Moment bounds for a triangle of two-orbital ions with nine electrons

The cluster has six orbitals and nine electrons, with model parameters in eV:
- ions A, B and C: orbitals a and b at ε = 0; U = 4, J = 0.8
Each atom has Σ εᵢnᵢ + U Σ nᵢ↑nᵢ↓, plus Kanamori's (U − 5J/2)nᵢnⱼ − 2J Sᵢ·Sⱼ + J(c†ᵢ↑c†ᵢ↓cⱼ↓cⱼ↑ + h.c.) for each pair of its orbitals. The hopping −t Σσ (c†ᵢσ cⱼσ + h.c.) has t = 1.4 for A(a)–B(a), B(a)–C(a) and A(a)–C(a); t = 0.7 for A(b)–B(b), B(b)–C(b) and A(b)–C(b).

E(S) is this finite model's lowest energy with total spin S, measured from 24 eV, the rounded minimum without hopping. Do high-degree operators on single atoms or bilinears between atoms give the better lower bound?

Bounds are rounded outwards (lower ones down, upper ones up, after a tiny safety margin that can shift even round values). Gaps and percentages come from the printed numbers, and those marked ≤ are rounded up.

Writing n(s) for n electrons with spin s, the interacting atoms have these lowest energies at and near their fillings:
- A, B and C: 2(0) at 3.2; 2(1) at 1.6; 3(1/2) at 8; 4(0) at 16

Without hopping, a lowest state has 3(1/2) on A, 3(1/2) on B and 3(1/2) on C, at 8 + 8 + 8. With it, numerical eigenvectors give E(1/2) ≤ −2.2873 and E(3/2) ≤ −2.5556. For certified lower bounds we minimize ⟨H⟩ over symmetric moments that make ⟨X†Y⟩ positive semidefinite for X and Y in one list for the whole cluster, in a state annihilated by Σnᵢ − 9, by the total Sᶻ − S and S⁺, and by operators that lead to an impossible sector. The list always has 1, c, c† and the bilinears within each atom.

One route adds the bilinears between atoms, which gives the D, Q and G conditions. The other makes each interacting atom's density matrix positive, and adds the spin-½ parts of its cubic operators c†cc and quintic ones c†c†ccc, with adjoints, in which just one orbital, a hopping one, appears an odd number of times. For example, with A's orbitals numbered in order, the commutator of c₁↑ with that atom's energy is 4n₁↓c₁↑ + 1.6n₂↑c₁↑ + 2.4n₂↓c₁↑ − 0.8S⁻₂c₁↓ + 0.8c†₁↓c₂↓c₂↑. Spin dressing adds Sᶻc↑ + S⁻c↓, with an ion's spin and another atom's hopping electron.

constraints | moments for each S | seconds | E(1/2) ≥ | E(3/2) ≥ | gap/|E(3/2)|
atomic density matrices | 51, 51 | 0.1 | −4.201 | −3.501 | 37%
those + cubic | 107, 107 | 0.4 | −3.176 | −2.692 | 5.3%
those + cubic + quintic | 227, 227 | 0.7 | −3.122 | −2.692 | 5.3%
DQG | 108, 108 | 0.3 | −2.465 | −2.5802 | 0.96%
DQG + atomic density matrices | 113, 113 | 0.6 | −2.465 | −2.5802 | 0.96%
both routes | 273, 273 | 1.4 | −2.465 | −2.5622 | 0.26%
both + spin dressing | 343, 343 | 2.0 | −2.465 | −2.5622 | 0.26%

For the quartet, which hopping takes down to −2.56 eV, the atomic route leaves 5.5 times the gap that DQG does. The trial states put the doublet 268.3 meV above the quartet, and the table proves at least 90.6 meV. These are some uncertified optimal moments for S = 3/2, each rounded on its own, where a hop is Σσ (c†c + h.c.).

mean of | first row | with cubic | DQG | last row | trial state, symmetrized
electrons in A(a) | 1.333 | 1.453 | 1.338 | 1.335 | 1.333
electrons in A(b) | 1.667 | 1.547 | 1.662 | 1.665 | 1.667
spin squared on A | 0.750 | 0.802 | 0.831 | 0.834 | 0.835
hop A(a)–B(a) | 0.667 | 0.534 | 0.638 | 0.637 | 0.640
hop A(b)–B(b) | 0.333 | 0.453 | 0.320 | 0.329 | 0.325
spin product of A and B | 0.250 | 0.224 | 0.210 | 0.208 | 0.208

Scaling every hopping changes the comparison as follows.

S | factor | E(S) ≤ | with cubic | gap | DQG | gap
1/2 | 0.25 | −0.2871 | −0.546 | 90% | −0.3437 | 20%
1/2 | 0.5 | −0.8381 | −1.383 | 65% | −0.959 | 14%
1/2 | 2 | −6.1352 | −6.927 | 13% | −6.1415 | 0.10%
1/2 | 4 | −14.33944 | −14.813 | 3.3% | −14.33987 | ≤0.01%
3/2 | 0.25 | −0.2758 | −0.405 | 47% | −0.3092 | 12%
3/2 | 0.5 | −0.9347 | −1.129 | 21% | −0.9707 | 3.9%
3/2 | 2 | −5.9924 | −6.0522 | 1.0% | −6.0066 | 0.24%
3/2 | 4 | −12.9622 | −12.9924 | 0.23% | −12.9698 | 0.059%